Which orbitals give the best lower bound from a few operators: 8 electrons in 6 orbitals of the molecule O=CCOF with its O1–C2 bond stretched to 1.85 Å

The molecule C₂H₃FO₂ (SMILES O=CCOF, with its heavy atoms numbered from the left), with its O1–C2 bond stretched from 1.19 to 1.85 Å. Its heavy atoms lie in the xy plane. We keep 8 electrons in 6 localized RHF/6-31G orbitals, and freeze the other 32. Filled in the mean field: 1 = s(O1), 2 = σ(O1–C2), 3 = p(O1), 4 = pz(O1). Empty: 5 = pz(C2), 6 = σ*(O1–C2).

Let a_p and b_p remove an up and a down electron from orbital p, and E_pq = a_p†a_q + b_p†b_q. Then H = Σ h_pq E_pq + ½ Σ (pq|rs) (E_pq E_rs − δ_qr E_ps) is defined by these rounded integrals, with h_pq = h_qp and (pq|rs) = (qp|rs) = (rs|pq). Any others are set to zero. That can drop small repulsion integrals, apart from their mean field, which we add to h. With that and the rounding, this H is only a model of the active space. Energies are in millihartree.
h11 = −5384, h22 = −3709, h33 = −4707, h44 = −4597, h55 = −2590, h66 = −4325, h12 = −265, h16 = −121, h26 = −822, h45 = 502
(11|11) = 801, (11|22) = 428, (11|33) = 751, (11|44) = 723, (11|55) = 289, (11|66) = 673, (22|22) = 604, (22|33) = 423, (22|44) = 425, (22|55) = 493, (22|66) = 518, (33|33) = 768, (33|44) = 668, (33|55) = 289, (33|66) = 631, (44|44) = 715, (44|55) = 307, (44|66) = 615, (55|55) = 580, (55|66) = 382, (66|66) = 675
(12|12) = 33, (13|13) = 151, (14|14) = 142, (15|15) = 10, (16|16) = 118, (23|23) = 13, (24|24) = 18, (25|25) = 52, (26|26) = 147, (34|34) = 36, (35|35) = 3, (36|36) = 32, (45|45) = 43, (46|46) = 30, (56|56) = 19
(11|12) = 3, (11|16) = −25, (11|26) = 183, (11|45) = −120, (22|12) = 27, (22|16) = 66, (22|26) = −65, (22|45) = 13, (33|12) = 20, (33|16) = 11, (33|26) = 161, (33|45) = −104, (44|12) = 20, (44|16) = 13, (44|26) = 146, (44|45) = −112, (55|12) = 3, (55|16) = 43, (55|26) = −111, (55|45) = 56, (66|12) = 24, (66|16) = 36, (66|26) = 109, (66|45) = −68
(12|16) = 59, (12|26) = 12, (12|45) = −2, (13|23) = 14, (13|36) = 12, (14|15) = −38, (14|24) = 15, (14|25) = 7, (14|46) = 11, (14|56) = −5, (15|24) = −4, (15|25) = −6, (15|46) = −2, (15|56) = 4, (16|26) = −9, (16|45) = 10, (23|36) = 18, (24|25) = 16, (24|46) = 16, (24|56) = −13, (25|46) = −7, (25|56) = −28, (26|45) = −65, (34|35) = −9, (46|56) = −5

E₀ is the lowest energy of this finite-basis H for 8 electrons with total spin 0. ⟨H⟩ is linear in the moments γ_pq = ⟨E_pq⟩ and Γ(pq|rs) = ⟨E_pq E_rs⟩ − δ_qr γ_ps, the spin-free one- and two-electron reduced density matrices (RDMs). As H is real, we can take the state to be real, with γ_pq = γ_qp and Γ(pq|rs) = Γ(rs|pq) = Γ(qp|sr). Minimizing ⟨H⟩ over all values of the moments that meet a chosen set of necessary conditions is a semidefinite program, and gives a lower bound (the variational 2-RDM method, or bootstrap).

Our operators are the excitations E_pq, the triplet excitations M_pq = √6 b_p†a_q, the singlet pairs S_pq = b_q a_p + b_p a_q, the triplet pairs T_pq = √6 a_q a_p, the hole pairs S† and T†, and c_p = √2 a_p and c†. The square roots only clear fractions. Averaging a state over all directions of its spin leaves γ and Γ unchanged, so we always do so, for trial states too. Then γ and Γ determine the averages of our operators' products. Normal ordering gives
⟨E_pq†E_rs⟩ = δ_pr γ_qs + Γ(qp|rs)
⟨M_pq†M_rs⟩ = 3δ_pr γ_qs − Γ(qp|rs) − 2Γ(qs|rp)
⟨S_pq†S_rs⟩ = Γ(pr|qs) + Γ(ps|qr)

The N-representability conditions that we impose are:
- Sum rules, two for the number of electrons and one for the total spin: Σ γ_pp = 8, Σ_r Γ(pq|rr) = 7γ_pq and Σ_r Γ(pr|rq) = −2γ_pq.
- Box bounds: 0 ≤ γ_pp ≤ 2, 0 ≤ Γ(pp|qq) ≤ 4, and any other γ is within ±1 and Γ within ±2.
- ⟨A†A⟩ ≥ 0 for each single operator A above.
- The square O†O has ⟨O†O⟩ ≥ 0 for every real combination O of the operators in a chosen basis, so that their moment matrix ⟨A†B⟩ is positive semidefinite. It has a block for each type of operator, and the constant 1 counts as type E. Complete blocks give the P (S, T), Q (S†, T†) and G (E, M) conditions.

This H is small enough to diagonalize, so we do that first. To make a trial state, we take the main kets of the exact lowest state, and optimize and round their amplitudes. This trial state, which we don't normalize, gives an upper bound. In its kets, pq creates the singlet pair a_p†b_q† + a_q†b_p†, and pp creates a_p†b_p†.
ψ = 100|11 22 33 44⟩ + 43|11 22 33 45⟩ + 29|11 26 33 45⟩ + 15|11 26 33 44⟩ − 14|11 22 33 55⟩ − 13|11 33 44 66⟩ + 10|11 25 33 46⟩ − 5|11 33 44 55⟩ − 5|11 33 45 66⟩ + 5|11 33 55 66⟩ − 5|22 33 44 66⟩ − 4|11 22 33 66⟩ − 4|11 22 44 66⟩ − 4|11 26 33 55⟩ − 4|16 22 33 45⟩ − 3|16 22 33 44⟩ − 2|12 33 44 66⟩
Its energy is U ≈ −21120.113, and its correlation energy, counted from its first ket, is 100. The orbitals hold 1.99, 1.79, 2.00, 1.60, 0.40 and 0.22 electrons. By the gap we mean U minus the lower bound, and by a gain or loss a rise or fall of the lower bound. We also solve with complete blocks beforehand, and use that bound and E₀ to judge our progress and decide when to stop.

We start with these operators in the basis:
Complete blocks: S†, T†
The bound is then −21581.

A complete block is the same condition in any orbitals, but a few operators are not, and nor are the box bounds. We add up to 13 operators in these orbitals, and then start again in atom-centred orbitals that span the same space. To set that budget, we made a first run in each set of orbitals, not shown here. Each could go past 8 operators while its gap was still large, but had to stop once it had 20 or more. They added 14 and 13 respectively. We took the smallest number, but at least 8. At each step we look for single operators or small groups that would rule out the current minimizer, and shortlist them, mainly by cheap estimates that use ψ. We try each candidate by solving again, and keep the one that raises the bound most per operator. Those that we show or work through are picked afterwards: the winner, and a sample that favours large gains and violations. Choices are made before rounding, and ties or very near ties are broken arbitrarily. Gains, losses and computed bounds follow from the rounded gaps, so a very small gain or loss shows as zero. Moments, matrix entries, weights and other diagnostics are each rounded from unrounded values, so they can disagree in the last digits, or show as zero when small. Numbers are computed in floating point unless they are called proved. Proved bounds are rounded outwards, and the windows between them come from the printed numbers, as do percentages. By the minimizer we mean the optimal moments, taken near their analytic centre if they aren't unique.

In tables, O combines the new operators, and perhaps some already in the basis, so that its square has a negative average at the minimizer.

Steps 1 to 3, showing only what we keep:
step | gap | add | O | ⟨O†O⟩ | in ψ | gain
1 | 461 | E26, E55, E62, E66 | E55 − E66 − 0.9 E26 − 0.6 E62 | −3.4 | 0.72 | 96
2 | 365 | E45 | E45 − E62 + 0.8 E55 − 0.7 E26 | −1.7 | 1.0 | 152
3 | 213.1 | E22, E33 | E33 − 0.9 E55 − 0.5 E22 − 0.5 E45 | −1.3 | 0.31 | 91.6

The dual solution is a certificate: it writes ⟨H⟩ as the bound plus nonnegative terms, such as weighted squares. A term's slack is its value in ψ, so the slacks add up to the gap and show where the bound, or ψ, falls short. In a tight certificate, an operator's square can therefore have a large weight only if the operator nearly annihilates ψ. A certificate's split into squares isn't unique, so squares that we quote in different places can come from different splits. If a square averages to −v at the minimizer, forcing it up to zero should raise the bound by about kv²/2, where k is its stiffness. A new operator often gains more than that, since it allows other squares too. One extra solve gives the stiffness of every square: 1/k = gᵀ(∇²Φ)⁻¹g, where g is the gradient of that average with respect to the independent moments, and Φ = −μ Σ log det is the interior-point solver's barrier, summed over the blocks and scalar inequalities, at the central path's point with μ = gap/200.

Step 4. The gap is 121.5. We try 13 candidates, and show 7.
Terms with most slack, taking at most one from each block: the square of S55† + 0.7 S44† − 0.59 S26† + 0.58 S11† + … with weight 17 has 44; the square of E55 − 0.94 E26 + 0.64 E45 − 0.52 E62 + … with weight 144 has 30.
(a) The minimizer has Γ(56|56) = −0.88 (0.01 in ψ; coefficient 19 in ⟨H⟩, counting every term with this moment) and Γ(46|56) = 0.65 (−0.02 in ψ; coefficient −10 in ⟨H⟩). For A = M56, B = M65 and C = M64,
⟨A†A⟩ = 3γ66 − 2Γ(55|66) − Γ(56|65) = 0.95
⟨A†B⟩ = −3Γ(56|56) = 2.64, ⟨B†B⟩ = 3γ55 − 2Γ(55|66) − Γ(56|65) = 2.00
⟨A†C⟩ = −3Γ(46|56) = −1.94, ⟨B†C⟩ = 3γ45 − 2Γ(45|66) − Γ(46|65) = 1.05, ⟨C†C⟩ = 3γ44 − 2Γ(44|66) − Γ(46|64) = 3.74
So O = A − 0.8B + 0.5C has ⟨O†O⟩ = −3.8, against 1.0 in ψ.
Adding M56, M64 and M65 would give the enlarged matrix the lowest eigenvalue −2.0, whose eigenvector's square has stiffness 2.0, which suggests a gain of 4.0. They gain 3.1.
(b) The minimizer has Γ(26|45) = 0.86 (0.52 in ψ; coefficient −130 in ⟨H⟩) and Γ(26|55) = 0.51 (0.22 in ψ; coefficient −222 in ⟨H⟩). For A = E26, B = E54, C = E55 and D = E66,
⟨A†A⟩ = γ66 + Γ(26|62) = 0.669
⟨A†B⟩ = Γ(26|45) = 0.856, ⟨B†B⟩ = γ44 + Γ(45|54) = 1.71
⟨A†C⟩ = Γ(26|55) = 0.509, ⟨B†C⟩ = γ45 + Γ(45|55) = 0.110, ⟨C†C⟩ = γ55 + Γ(55|55) = 1.15
⟨A†D⟩ = Γ(26|66) = −0.056, ⟨B†D⟩ = Γ(45|66) = 0.06, ⟨C†D⟩ = Γ(55|66) = 0.47, ⟨D†D⟩ = γ66 + Γ(66|66) = 0.83
So O = A − 0.5B − 0.5C + 0.4D has ⟨O†O⟩ = −0.050, against 0.30 in ψ.
Adding E54 would give eigenvalue −0.20 and stiffness 1700, so we expect 34. It gains 42.6.
Gains from other candidates: the constant → 26.6; E16 → 1.8; E44 → 28.6; E52, E56 and E65 → 7.7; S26, S55 and S66 → 7.2.
We keep E54, which moves an electron from pz(O1) to pz(C2).

Step 5. The gap is 78.9. We try 12 candidates, and show 8.
Terms with most slack: the square of S55† − 0.81 S26† + 0.77 S11† − 0.62 S12† + … with weight 13 has 38; the square of E26 − 0.86 E55 − 0.4 E45 + 0.36 E33 + … with weight 181 has 10.
add | lowest eigenvector of the enlarged matrix | eigenvalue −v | eigenvector's square in ψ | k | kv²/2 | gain
1 | 0.5 E26 − 0.5 E55 − 0.3 E22 + 0.6 + … | −0.058 | 0.015 | 7500 | 13 | 16.4
E11 | 0.5 E26 − 0.5 E55 + 0.5 E11 − 0.4 E22 + … | −0.078 | 0.022 | 2200 | 6.7 | 10.2
E44 | 0.6 E44 + 0.5 E26 − 0.4 E22 − 0.3 E55 + … | −0.31 | 0.051 | 180 | 8.6 | 18.5
E56, E64, E65 | 0.7 E56 + 0.6 E65 − 0.4 E64 | −1.3 | 0.26 | 15 | 13 | 11.9
E56, E65 | 0.8 E56 + 0.7 E65 | −0.94 | 0.33 | 39 | 17 | 11.9
M56, M64, M65 | 0.7 M56 − 0.6 M65 + 0.4 M64 | −3.2 | 0.53 | 2.0 | 10 | 7.6
M56, M65 | 0.8 M56 − 0.7 M65 | −2.1 | 0.58 | 5.2 | 11 | 7.4
S55, S66 | 0.7 S55 + 0.7 S66 | −1.8 | 0.10 | 12 | 19 | 10.3
We keep E44, which counts the electrons in pz(O1). To see why E44 and E22 go together, note that E44|11 22 33 44⟩ = E22|11 22 33 44⟩. So this ket of ψ is annihilated by E44 − E22. Its square averages to 0.34 in ψ, against 2.8 for E44 alone. The new certificate has E44 in the square of E26 − 0.77 E55 − 0.48 E22 + 0.3 E44 + 0.24 E62 + …, with weight 188, and its cross terms with E44 supply 140 of the coefficient 292 of Γ(26|44) in ⟨H⟩.

Step 6. The gap is 60.4. We try 13 candidates, and show 6.
Slack in each block or other part of the certificate, leaving out any that rounds to zero: single operators 5, E 7, S† 42, T† 6.
(a) The minimizer has Γ(25|65) = 0.53 (−0.01 in ψ; coefficient −56 in ⟨H⟩), Γ(22|66) = 0.25, Γ(26|62) = 0.22 and Γ(55|55) = 0.12. For O = S55 − 0.9 S26,
⟨O†O⟩ = 2Γ(55|55) + 0.81[Γ(22|66) + Γ(26|62)] − 3.6Γ(25|65) = 0.24 + 0.38 − 1.91 = −1.29, against 0.37 in ψ.
Adding S26 and S55 would give eigenvalue −0.72 and stiffness 290, so we expect 75, except that a gain can't exceed the gap. They gain 18.9.
(b) The minimizer has γ55 = 0.41, γ66 = 0.25, Γ(25|52) = −0.41 and Γ(56|65) = −0.13. For O = E25 − 0.9 E56,
⟨O†O⟩ = [γ55 + Γ(25|52)] + 0.81[γ66 + Γ(56|65)] − 1.8Γ(25|65) = 0.00 + 0.10 − 0.95 = −0.85, against 0.23 in ψ.
Adding E25 and E56 would give eigenvalue −0.48 and stiffness 330, so we expect 38. They gain 23.8, though neither helps alone.
(c) The minimizer has Γ(56|56) = −1.34 (0.01 in ψ; coefficient 19 in ⟨H⟩) and Γ(55|66) = 0.13. For O = M56 − 0.9 M65,
⟨O†O⟩ = [3γ66 − 2Γ(55|66) − Γ(56|65)] + 0.81[3γ55 − 2Γ(55|66) − Γ(56|65)] + 5.4Γ(56|56) = 0.62 + 0.89 − 7.24 = −5.73, against 1.1 in ψ.
Adding M56 and M65 would give eigenvalue −3.2 and stiffness 7.2, so we expect 37. They gain 13.8.
Gains from other candidates: M25 and M56 → 18.0; M56, M64 and M65 → 13.8; S55 and S66 → 16.3.
We keep E25 and E56. The new certificate has E56 in the square of E25 − 0.35 E56, with weight 87.

Step 7. The gap is 36.6. We try 21 candidates, and show 9.
Terms with most slack: the square of S11† + 0.84 S22† − 0.82 S12† + 0.55 S66† + … with weight 27 has 11; the square of E26 − 0.75 E55 − 0.51 E22 − 0.43 E45 + … with weight 186 has 6.
The off-diagonal moments that lower the minimizer's energy most, relative to ψ, are γ45 = 0.469 (0.493 in ψ; coefficient 1004 in ⟨H⟩), Γ(56|56) = −0.82 (0.01 in ψ; coefficient 19 in ⟨H⟩) and γ16 = −0.039 (−0.069 in ψ; coefficient −242 in ⟨H⟩).
add | eigenvector | −v | in ψ | k | kv²/2 | gain
E16 | 0.7 E16 + 0.3 E55 − 0.3 E44 − 0.3 E26 + … | −0.070 | 0.024 | 860 | 2.1 | 3.1
E21 | 0.7 E26 − 0.4 E55 − 0.4 E22 + 0.2 E21 + … | −0.0065 | 0.012 | 25000 | 0.5 | 1.5
E61 | 0.6 E55 + 0.6 E45 − 0.3 E26 + 0.1 E61 + … | −0.022 | 0.036 | 2500 | 0.6 | 3.7
E64 | 0.9 E25 − 0.4 E56 + 0.1 E64 | −0.026 | 0.076 | 580 | 0.2 | 0.7
E65 | 0.7 E56 + 0.7 E65 | −0.54 | 0.33 | 15 | 2.2 | 1.8
M44, M45 | 0.9 M45 + 0.3 M44 | −0.12 | 0.052 | 96 | 0.7 | 1.9
M56, M65 | 0.7 M56 − 0.7 M65 | −1.9 | 0.59 | 1.9 | 3.4 | 2.7
S44, S55 | S55 + 0.2 S44 | −0.063 | 0.010 | 290 | 0.6 | 0.8
S55, S66 | 0.7 S55 + 0.7 S66 | −1.5 | 0.10 | 4.1 | 4.6 | 3.8
We keep E61, which moves an electron from s(O1) to σ*(O1–C2).

Step 8. The gap is 32.9. We try 15 candidates.
Slack by part: box bounds 0.4, single operators 1.6, E 11.0, S† 14.9, T† 5.0.
As a check, we then solve for each operator not yet in block E, with these gains: the constant → 0.0; E11 → 0.0; E12 → 0.0; E13 → 0.0; E14 → 0.0; E15 → 0.0; E16 → 1.2; E21 → 0.0; E23 → 0.0; E24 → 0.0; E31 → 0.0; E32 → 0.0; E34 → 0.0; E35 → 0.0; E36 → 0.0; E41 → 0.0; E42 → 0.0; E43 → 0.0; E46 → 0.3; E51 → 0.0; E52 → 0.2; E53 → 0.0; E63 → 0.0; E64 → 0.8; E65 → 2.1.
The best of these is also the best of our candidates. We keep E65, which moves an electron from pz(C2) to σ*(O1–C2).

With 13 operators added, the bound is −21150.9 and the gap is 30.8.

The sum-of-squares certificate for the conditions that we chose, rounded to rational numbers and verified in exact arithmetic, proves E₀ ≥ −21151.0. These are some of its main squares:
weight | operator | slack
189 | E26 − 0.76 E55 − 0.49 E22 − 0.43 E45 + … | 6.1
51 | S24† + 0.51 S46† − 0.15 S56† + 0.1 S25† | 0.8
30 | T25† − 0.63 T46† − 0.43 T56† + 0.39 T15† + … | 2.4
Note that S24†|11 26 33 45⟩ = −S46†|11 22 33 45⟩ and S24†|11 25 33 46⟩ = −S46†|11 22 33 45⟩. In ψ, |11 26 33 45⟩, |11 25 33 46⟩ and |11 22 33 45⟩ have amplitudes 29, 10 and 43, so they cancel in S24† + 0.91 S46†. Its square averages to 0.039 in ψ, against 0.18 for S24† alone.
Note that T25†|11 26 33 44⟩ = T56†|11 22 33 44⟩. These kets have amplitudes 15 and 100 in ψ, so they cancel in T25† − 0.15 T56†. Its square averages to 0.28 in ψ, against 0.44 for T25† alone.

With the trial state, we have proved −21151.0 ≤ E₀ ≤ −21120.1, a window of 30.9, or 31% of ψ's correlation energy. Our earlier diagonalization gave E₀ ≈ −21121.4, so the lower bound is off by 29.6 and the upper by 1.3.

Now take atom-centred orbitals. In terms of the first set of orbitals χ, they are:
1 = s(O1) ≈ χ1
2 = p(O1→C2) ≈ 0.53χ2 + 0.85χ6
3 = sp(C2→O1) ≈ 0.85χ2 − 0.53χ6
4 = p(O1) ≈ χ3
5 = pz(O1) ≈ 0.97χ4 − 0.23χ5
6 = pz(C2) ≈ 0.23χ4 + 0.97χ5
The integrals are rounded afresh, so E₀ may change a little:
h11 = −5384, h22 = −4891, h33 = −3144, h44 = −4707, h55 = −4714, h66 = −2472, h12 = −242, h13 = −161, h23 = −91, h56 = 3
(11|11) = 800, (11|22) = 768, (11|33) = 332, (11|44) = 751, (11|55) = 754, (11|66) = 259, (22|22) = 833, (22|33) = 380, (22|44) = 717, (22|55) = 720, (22|66) = 288, (33|33) = 723, (33|44) = 337, (33|55) = 336, (33|66) = 572, (44|44) = 768, (44|55) = 695, (44|66) = 263, (55|55) = 774, (55|66) = 265, (66|66) = 605
(12|12) = 147, (13|13) = 4, (14|14) = 151, (15|15) = 152, (23|23) = 9, (24|24) = 43, (25|25) = 43, (34|34) = 3, (35|35) = 2, (36|36) = 74, (45|45) = 38, (56|56) = 2
(11|12) = −19, (11|13) = 16, (11|23) = −28, (11|56) = −11, (22|12) = 49, (22|13) = 11, (22|23) = −24, (22|56) = −8, (33|12) = 64, (33|13) = −22, (33|23) = 11, (33|56) = −4, (44|12) = 20, (44|13) = 11, (44|23) = −21, (44|56) = −9, (55|12) = 19, (55|13) = 11, (55|23) = −22, (55|56) = −10, (66|12) = 40, (66|13) = −21, (66|23) = 2, (66|56) = −10
(12|13) = −12, (12|23) = 11, (12|56) = 3, (14|24) = 18, (14|34) = 6, (15|16) = −4, (15|25) = 18, (15|26) = 4, (15|35) = 5, (15|36) = 12, (16|36) = −5, (23|56) = 3, (25|36) = 7, (26|36) = 4, (35|36) = 4

As before, we first diagonalize H, solve with complete blocks, and make a trial state:
ψ = 50|11 23 44 56⟩ + 49|11 33 44 55⟩ + 39|11 23 44 55⟩ + 35|11 22 44 56⟩ + 21|11 33 44 56⟩ + 16|11 22 44 55⟩ + 11|11 25 36 44⟩ + 10|11 22 44 66⟩ + 7|11 23 44 66⟩ − 5|11 22 33 44⟩ − 5|11 44 55 66⟩ − 4|12 33 44 56⟩ − 4|22 33 44 55⟩ − 3|11 22 33 55⟩ + 2|11 33 44 66⟩ − 2|12 33 44 55⟩ + 2|13 22 44 56⟩ − 2|22 33 44 56⟩
Its energy is U ≈ −21116.231. The orbitals hold 1.99, 0.98, 1.03, 2.00, 1.31 and 0.69 electrons.

With the same starting basis, the bound is −21553.

Steps 1 to 3, showing only what we keep:
step | gap | add | O | ⟨O†O⟩ | in ψ | gain
1 | 437 | E22, E33, E55, E66 | E66 − 0.9 E22 + 0.9 E33 − 0.9 E55 | −5.3 | 1.4 | 250
2 | 186.9 | E32 | E66 − 0.9 E22 + 0.8 E33 − 0.7 E32 | −0.55 | 0.29 | 41.5
3 | 145.4 | E23 | E33 + 0.9 E23 − 0.9 E55 − 0.6 E22 | −0.59 | 0.13 | 38.3

Step 4. The gap is 107.1. We try 15 candidates, and show 6.
Off the diagonal, the energy is lowered most by Γ(15|51) = −1.60 (−1.31 in ψ; coefficient 152 in ⟨H⟩), Γ(12|21) = −1.19 (−0.96 in ψ; coefficient 147 in ⟨H⟩) and Γ(25|52) = −1.20 (−0.73 in ψ; coefficient 43 in ⟨H⟩).
add | eigenvector | −v | in ψ | k | kv²/2 | gain
1 | 0.5 E33 + 0.5 E66 − 0.2 E22 − 0.6 + … | −0.12 | 0.026 | 8300 | 60 | 36.0
E11 | 0.6 E33 + 0.5 E66 − 0.5 E11 + 0.2 E23 + … | −0.18 | 0.032 | 2100 | 34 | 32.1
E36, E52 | 0.9 E52 + 0.5 E36 | −0.29 | 0.28 | 200 | 8.4 | 8.2
E36, E52, E63 | 0.8 E52 + 0.5 E36 + 0.3 E63 | −0.39 | 0.12 | 150 | 11 | 11.1
E44 | 0.6 E44 − 0.5 E33 − 0.4 E66 − 0.3 E23 + … | −0.78 | 0.24 | 120 | 37 | 36.6
M25, M26, M53 | 0.7 M53 − 0.6 M26 + 0.3 M25 | −0.83 | 0.55 | 33 | 11 | 6.7
We keep E44, which counts the electrons in p(O1).

Step 5. The gap is 70.5. We try 13 candidates, and show 3.
Slack by part: single operators 4, E 9, S† 52, T† 6.
(a) The minimizer has Γ(22|56) = 0.91 (0.67 in ψ; coefficient −16 in ⟨H⟩) and γ56 = 0.83 (0.69 in ψ; coefficient 6 in ⟨H⟩). For A = E56, B = E66, C = E22 and D = E55,
⟨A†A⟩ = γ66 + Γ(56|65) = 1.35
⟨A†B⟩ = Γ(56|66) = 0.123, ⟨B†B⟩ = γ66 + Γ(66|66) = 0.77
⟨A†C⟩ = Γ(22|56) = 0.91, ⟨B†C⟩ = Γ(22|66) = 0.85, ⟨C†C⟩ = γ22 + Γ(22|22) = 1.44
⟨A†D⟩ = γ56 + Γ(55|56) = 1.47, ⟨B†D⟩ = Γ(55|66) = 0.68, ⟨C†D⟩ = Γ(22|55) = 1.16, ⟨D†D⟩ = γ55 + Γ(55|55) = 2.03
So O = A + B − 0.6C − 0.6D has ⟨O†O⟩ = −0.24, against 0.19 in ψ.
Adding E56 would give eigenvalue −0.11 and stiffness 440, so we expect 2.7. It gains 6.3.
(b) The minimizer has Γ(36|36) = −0.58 (−0.03 in ψ; coefficient 74 in ⟨H⟩), Γ(33|33) = 0.45 and Γ(66|66) = 0.10. For O = S66 + 0.7 S33,
⟨O†O⟩ = 2Γ(66|66) + 0.98Γ(33|33) + 2.8Γ(36|36) = 0.20 + 0.44 − 1.62 = −0.98, against 0.34 in ψ.
Adding S33 and S66 would give eigenvalue −0.68 and stiffness 220, so we expect 51. They gain 23.0.
Gains from other candidates: S23, S33 and S66 → 26.7.
We keep S33 and S66. The new certificate has S33 in the square of S66 + 0.58 S33, with weight 31, and its cross terms with S33 supply 72 of the coefficient 74 of Γ(36|36) in ⟨H⟩.

Step 6. The gap is 47.5. We try 23 candidates, and show 7.
Terms with most slack: the square of E33 + 0.78 E66 − 0.76 E22 + 0.56 E23 + … with weight 136 has 8; the square of S66 + 0.58 S33 with weight 31 has 7.
(a) The minimizer has Γ(22|56) = 0.91 (0.67 in ψ; coefficient −16 in ⟨H⟩) and γ56 = 0.84 (0.69 in ψ; coefficient 6 in ⟨H⟩). For A = E56, B = E66, C = E55 and D = E22,
⟨A†A⟩ = γ66 + Γ(56|65) = 1.49
⟨A†B⟩ = Γ(56|66) = 0.147, ⟨B†B⟩ = γ66 + Γ(66|66) = 0.91
⟨A†C⟩ = γ56 + Γ(55|56) = 1.44, ⟨B†C⟩ = Γ(55|66) = 0.75, ⟨C†C⟩ = γ55 + Γ(55|55) = 1.85
⟨A†D⟩ = Γ(22|56) = 0.91, ⟨B†D⟩ = Γ(22|66) = 0.87, ⟨C†D⟩ = Γ(22|55) = 1.06, ⟨D†D⟩ = γ22 + Γ(22|22) = 1.39
So O = A + B − 0.8C − 0.6D has ⟨O†O⟩ = −0.24, against 0.25 in ψ.
Adding E56 would give eigenvalue −0.10 and stiffness 440, so we expect 2.2. It gains 4.9.
(b) The minimizer has Γ(26|36) = 0.50 (−0.02 in ψ; coefficient 8 in ⟨H⟩), Γ(36|36) = −0.27 (−0.03 in ψ; coefficient 74 in ⟨H⟩), Γ(22|33) = 0.72, Γ(23|32) = 0.68, Γ(23|33) = 0.35, Γ(33|33) = 0.46 and Γ(66|66) = 0.16. For O = S66 − 0.7 S23 + 0.6 S33,
⟨O†O⟩ = 2Γ(66|66) + 0.49[Γ(22|33) + Γ(23|32)] + 0.72Γ(33|33) − 2.8Γ(26|36) + 2.4Γ(36|36) − 1.68Γ(23|33) = 0.32 + 0.69 + 0.33 − 1.40 − 0.65 − 0.59 = −1.30, against 0.19 in ψ.
Adding S23 would give eigenvalue −0.70 and stiffness 12, so we expect 2.9. It gains 3.7.
Gains from other candidates: M22 and M33 → 3.9; M55 and M66 → 4.2; M65 and M66 → 4.2; S23 and S56 → 6.5; S56 → 4.8.
We keep E56, which moves an electron from pz(C2) to pz(O1).

Step 7. The gap is 42.6. We try 20 candidates, and show 8.
Slack by part: single operators 3.0, E 7.6, S 7.2, S† 16.8, T† 8.0.
(a) The minimizer has Γ(35|36) = 0.43 (−0.01 in ψ; coefficient 8 in ⟨H⟩), Γ(36|36) = −0.24 (−0.03 in ψ; coefficient 74 in ⟨H⟩), Γ(33|33) = 0.41, Γ(55|66) = 0.78, Γ(56|65) = 0.77, Γ(56|66) = 0.17 and Γ(66|66) = 0.14. For O = S66 + 0.9 S33 − 0.6 S56,
⟨O†O⟩ = 2Γ(66|66) + 1.62Γ(33|33) + 0.36[Γ(55|66) + Γ(56|65)] + 3.6Γ(36|36) − 2.4Γ(56|66) − 2.16Γ(35|36) = 0.28 + 0.66 + 0.56 − 0.86 − 0.41 − 0.93 = −0.70, against 0.76 in ψ.
Adding S56 would give eigenvalue −0.33 and stiffness 78, so we expect 4.2. It gains 5.7.
(b) The minimizer has Γ(35|36) = 0.43 (−0.01 in ψ; coefficient 8 in ⟨H⟩) and Γ(26|36) = 0.31 (−0.02 in ψ; coefficient 8 in ⟨H⟩). For A = S33, B = S66, C = S23 and D = S56,
⟨A†A⟩ = 2Γ(33|33) = 0.82
⟨A†B⟩ = 2Γ(36|36) = −0.48, ⟨B†B⟩ = 2Γ(66|66) = 0.28
⟨A†C⟩ = 2Γ(23|33) = 0.62, ⟨B†C⟩ = 2Γ(26|36) = 0.62, ⟨C†C⟩ = Γ(22|33) + Γ(23|32) = 1.45
⟨A†D⟩ = 2Γ(35|36) = 0.87, ⟨B†D⟩ = 2Γ(56|66) = 0.35, ⟨C†D⟩ = Γ(25|36) + Γ(26|35) = −1.20, ⟨D†D⟩ = Γ(55|66) + Γ(56|65) = 1.55
So O = A + B − 0.9C − 0.9D has ⟨O†O⟩ = −3.8, against 1.0 in ψ.
Adding S23 and S56 would give eigenvalue −1.1 and stiffness 13, so we expect 7.9. They gain 9.1, and separately they gain 4.3 and 5.7.
Gains from other candidates: E13 → 1.4; E36, E52 and E53 → 5.3; E65 → 2.4; M55 and M66 → 3.6; S22, S23 and S56 → 10.0; S23, S55 and S56 → 9.1.
We keep S56, which takes a singlet pair from pz(O1) and pz(C2). Note that S66|11 23 44 66⟩ = S56|11 23 44 56⟩. These kets have amplitudes 7 and 50 in ψ, so they cancel in S66 − 0.14 S56. Its square averages to 0.012 in ψ, against 0.051 for S66 alone. The new certificate has S56 in the square of S66 + 0.48 S33 − 0.22 S56, with weight 32.

Step 8. The gap is 36.9. We try 19 candidates, and show 7.
Off the diagonal, the energy is lowered most by γ12 = −0.022 (−0.047 in ψ; coefficient −484 in ⟨H⟩), Γ(36|36) = −0.19 (−0.03 in ψ; coefficient 74 in ⟨H⟩), Γ(36|63) = −0.54 (−0.44 in ψ; coefficient 74 in ⟨H⟩) and Γ(12|66) = −0.09 (−0.04 in ψ; coefficient 80 in ⟨H⟩).
add | eigenvector | −v | in ψ | k | kv²/2 | gain
E12 | 0.7 E12 + 0.4 E66 − 0.3 E55 − 0.3 E22 + … | −0.051 | 0.024 | 1700 | 2.2 | 3.0
E13 | 0.7 E13 − 0.5 E66 + 0.3 E55 + 0.3 E22 + … | −0.046 | 0.029 | 1400 | 1.5 | 2.2
M22, M33 | 0.7 M33 + 0.7 M22 | −0.26 | 0.091 | 99 | 3.3 | 3.7
M32, M33 | 0.8 M32 − 0.6 M33 | −0.27 | 0.094 | 68 | 2.5 | 2.9
M55, M66 | 0.7 M66 + 0.7 M55 | −0.27 | 0.084 | 91 | 3.3 | 4.0
S22, S23 | 0.6 S66 + 0.5 S22 − 0.5 S23 − 0.3 S56 + … | −1.1 | 0.07 | 2.0 | 1.2 | 4.3
S23 | 0.7 S66 − 0.5 S23 + 0.4 S33 − 0.2 S56 | −0.55 | 0.10 | 12 | 1.8 | 3.4
We keep S23, which takes a singlet pair from p(O1→C2) and sp(C2→O1). The new certificate has S23 in the square of S66 + 0.53 S33 − 0.22 S56 − 0.17 S23, with weight 20.

Step 9. The gap is 33.5. We try 13 candidates, and show 6.
add | eigenvector | −v | in ψ | k | kv²/2 | gain
E12 | 0.7 E12 + 0.4 E66 − 0.4 E55 + 0.3 E33 + … | −0.050 | 0.030 | 1900 | 2.4 | 2.7
E21 | 0.6 E66 − 0.5 E55 + 0.5 E56 + 0.2 E21 + … | −0.027 | 0.065 | 2000 | 0.7 | 3.8
E31 | 0.7 E66 + 0.4 E56 − 0.4 E55 − 0.1 E31 + … | −0.018 | 0.047 | 4600 | 0.7 | 3.4
E65 | 0.6 E66 − 0.5 E55 + 0.5 E56 − 0.2 E65 + … | −0.026 | 0.039 | 2400 | 0.8 | 1.5
S22 | 0.7 S66 − 0.6 S22 + 0.3 S33 + 0.2 S23 + … | −0.43 | 0.056 | 12 | 1.1 | 0.9
S55 | 0.8 S66 + 0.5 S33 − 0.3 S56 + 0.2 S55 + … | −0.0068 | 0.055 | 250 | <0.1 | 0.0
We keep E21, which moves an electron from s(O1) to p(O1→C2).

With 13 operators added, the bound is −21145.89 and the gap is 29.66.

The sum-of-squares certificate for the conditions that we chose, rounded to rational numbers and verified in exact arithmetic, proves E₀ ≥ −21145.89. These are some of its main squares:
weight | operator | slack
120 | E33 + 0.97 E66 − 0.83 E22 + 0.5 E23 + … | 6.8
78 | S25† + 0.23 S35† + 0.21 S26† + 0.07 S36† | 1.9
16 | T26† + 0.79 T25† + 0.45 T36† − 0.16 T35† | 3.0
The operator E22 − E23 takes an electron from the antibonding combination of p(O1→C2) and sp(C2→O1), φ2 − φ3 (where φ_p is orbital p), which holds only 0.14 electrons. So its square averages to only 0.34 in ψ, against 1.3 for E22 alone.

With the trial state, we have proved −21145.89 ≤ E₀ ≤ −21116.23, a window of 29.66. Our earlier diagonalization gave E₀ ≈ −21117.77, so the lower bound is off by 28.12 and the upper by 1.54.

Each set of orbitals has its own trial state, and complete blocks would leave them gaps of 11.03 and 11.44. So to compare them, we give how far each gap is above that:
operators added, at most | localized orbitals | atom-centred orbitals
0 | 450 | 426
3 | 450 | 426
5 | 202.1 | 134.0
8 | 67.9 | 59.1
10 | 49.4 | 31.2
13 | 19.8 | 18.22